Ground-state bootstrap of a double well coupled to two harmonic modes

On the whole of ℝ³, with ħ = 1, H = ½(p_x² + p_y² + p_z²) + V and
  V = 0.5(x² − 1)² + 0.5(y − x²/2)² + (z − x²/2)².
Bound the ground energy E₀ on both sides.

Bounds, including derived ones, are rounded outwards (lower ones down, upper ones up). Widths, growth factors and percentages come from the printed numbers, and keep two significant digits.

Expanded, V = 0.875x⁴ − 0.5x²y − x²z − x² + 0.5y² + z² + 0.5. The ground state is invariant under x → −x. The partial derivatives of V are
  V_x = 3.5x³ − xy − 2xz − 2x
  V_y = −0.5x² + y
  V_z = −x² + 2z
Stationarity, ⟨[H, O]⟩ = 0, gives
  O = xp_x: ⟨p_x²⟩ = 3.5⟨x⁴⟩ − ⟨x²y⟩ − 2⟨x²z⟩ − 2⟨x²⟩
  O = yp_y: ⟨p_y²⟩ = −0.5⟨x²y⟩ + ⟨y²⟩
  O = zp_z: ⟨p_z²⟩ = −⟨x²z⟩ + 2⟨z²⟩
  O = p_y: −0.5⟨x²⟩ + ⟨y⟩ = 0
  O = p_z: −⟨x²⟩ + 2⟨z⟩ = 0
So E₀ = ⟨ε⟩, with ε = 2.625x⁴ − 1.25x²y − 2.5x²z − 2x² + y² + 2z² + 0.5.

Every state has ⟨O†O⟩ ≥ 0, and the ground state also has ⟨O†[H, O]⟩ ≥ 0, as O cannot lower its energy. For O = ∂_x + W, with a polynomial W, these are ⟨P⟩ ≥ 0 and ⟨N⟩ ≥ 0, where
  P = xV_x + W² − W_x, N = ½V_xx − 2WV_x + 0.5|∇W|², and likewise in the other variables.

From below:
  O = ∂_x + 0.5x: P₁ = 3.5x⁴ − x²y − 2x²z − 1.75x² − 0.5
  O = ∂_y + y − 0.5x²: P₂ = 0.25x⁴ − 1.5x²y + 2y² − 1
  O = ∂_z + 1.4z − 0.7x²: P₃ = 0.49x⁴ − 2.96x²z + 3.96z² − 1.4
  ε − 0.5P₁ − 0.5P₂ − 0.5P₃ = 0.505x⁴ − 0.02x²z − 1.125x² + 0.02z² + 1.95
This equals 1.3 + vᵀGv, where the positive pivots of G's Gaussian elimination show that it is a sum of squares:
  v = (z, x², 1), G = [0.02, −0.01, 0; −0.01, 0.505, −0.5625; 0, −0.5625, 0.65], pivots ≈ 0.020, 0.50, 0.017
Hence E₀ ≥ 1.3.

From above:
  O = ∂_x + 3.4x: N₄ = −23.8x⁴ + 6.8x²y + 13.6x²z + 18.85x² − 0.5y − z + 4.78
  O = ∂_y + y: N₅ = x²y − 2y² + 1
  O = ∂_z + 1.4z: N₆ = 2.8x²z − 5.6z² + 1.98
  −ε − 0.111N₄ − 0.503N₅ − 0.359N₆ − 0.056V_y − 0.055V_z = 0.0168x⁴ − 0.0078x²y − 0.0148x²z − 0.00935x² + 0.006y² + 0.0104z² − 0.0005y + 0.001z − 2.2444
This equals −2.26 + vᵀGv:
  v = (z, y, x², 1), G = [0.0104, 0, −0.0074, 0.0005; 0, 0.006, −0.0039, −0.00025; −0.0074, −0.0039, 0.0168, −0.004675; 0.0005, −0.00025, −0.004675, 0.0156], pivots ≈ 0.010, 0.0060, 0.0090, 0.013
Hence E₀ ≤ 2.26.

Give weight 1 to x and weight 2 to y, z and each momentum. Both conditions, for all O up to a total weight, and stationarity, for products of two such O, form a semidefinite program in the moments. Its least and greatest ⟨H⟩ bound E₀, and its duals are checked exactly. The width between the bounds is relative to the zero-point energy, E₀ − min V ≈ 1.88.

constraints | free moments | lower | upper | width | seconds
⟨V⟩ with position moments only | 9 | 0 | none | — | 0.02
weight 2, without ⟨O†[H, O]⟩ ≥ 0 | 6 | 1.32 | none | — | 0.02
weight 2 (8 operators) | 6 | 1.32 | 2.23 | 0.48 | 0.05
weight 3 (14 operators) | 15 | 1.867 | 2.04 | 0.092 | 0.07
weight 4 (35 operators) | 31 | 1.881223 | 1.88149 | 1.4×10⁻⁴ | 0.2
weight 5 (56 operators) | 69 | 1.88129703 | 1.88129794 | 4.8×10⁻⁷ | 1
weight 6 (112 operators) | 107 | 1.88129743 | 1.88129744 | 5.3×10⁻⁹ | 10

Trial states give E₀ ≤ 1.922 (Hartree product) and E₀ ≤ 1.88129837 (24 oscillator states a variable). The bootstrap's upper bound passes the first at weight 4.

With constraints left out at weight 4, each bound's distance from the opposite end of the best interval, [1.88129743, 1.88129744], grows by the factor in brackets:

restriction | lower | upper
no product of two momenta | 1.8797 (×21) | 1.8855 (×22)
no O above weight 2 mixes variables | 1.856 (×340) | 1.99 (×560)
⟨O†O⟩ only to weight 3 | 1.8795 (×24) | 1.8891 (×41)
no O of weight 4 acts on x | 1.869 (×170) | 2.03 (×770)
no O of weight 4 acts on z | 1.88101 (×3.9) | 1.8866 (×28)

The same constraints bound other means. The further columns are uncertified.

mean of | certified at weight 4 | a loose optimum at weight 2, without ⟨O†[H, O]⟩ ≥ 0 | Hartree product state
y | [0.26055, 0.26071] | 0.55 | 0.24
z | [0.26055, 0.26071] | 0.55 | 0.24
x² | [0.52111, 0.52141] | 1.10 | 0.48
y² | [0.58522, 0.58530] | 0.80 | 0.56
z² | [0.44440, 0.44448] | 0.66 | 0.41
x²y² | [0.34199, 0.34223] | not fixed | 0.27
yz | [0.08762, 0.08770] | 0.30 | 0.058
x²z² | [0.28065, 0.28086] | not fixed | 0.20
x⁴ | [0.64432, 0.64478] | 1.22 | 0.55

The covariance of x² and y² is in [0.03680, 0.03727], so they are correlated. A Gaussian with variances 0.4, 0.5 and 0.35, centred at (0, 0.2, 0.2), gives E₀ ≤ 1.9797, above the best upper bound by 5.2% of the zero-point energy. The harmonic approximation min V + ½Σω, with min V ≈ 0 and ω ≈ 0.83, 1.21, 2.80, gives 2.42, which is provably too high.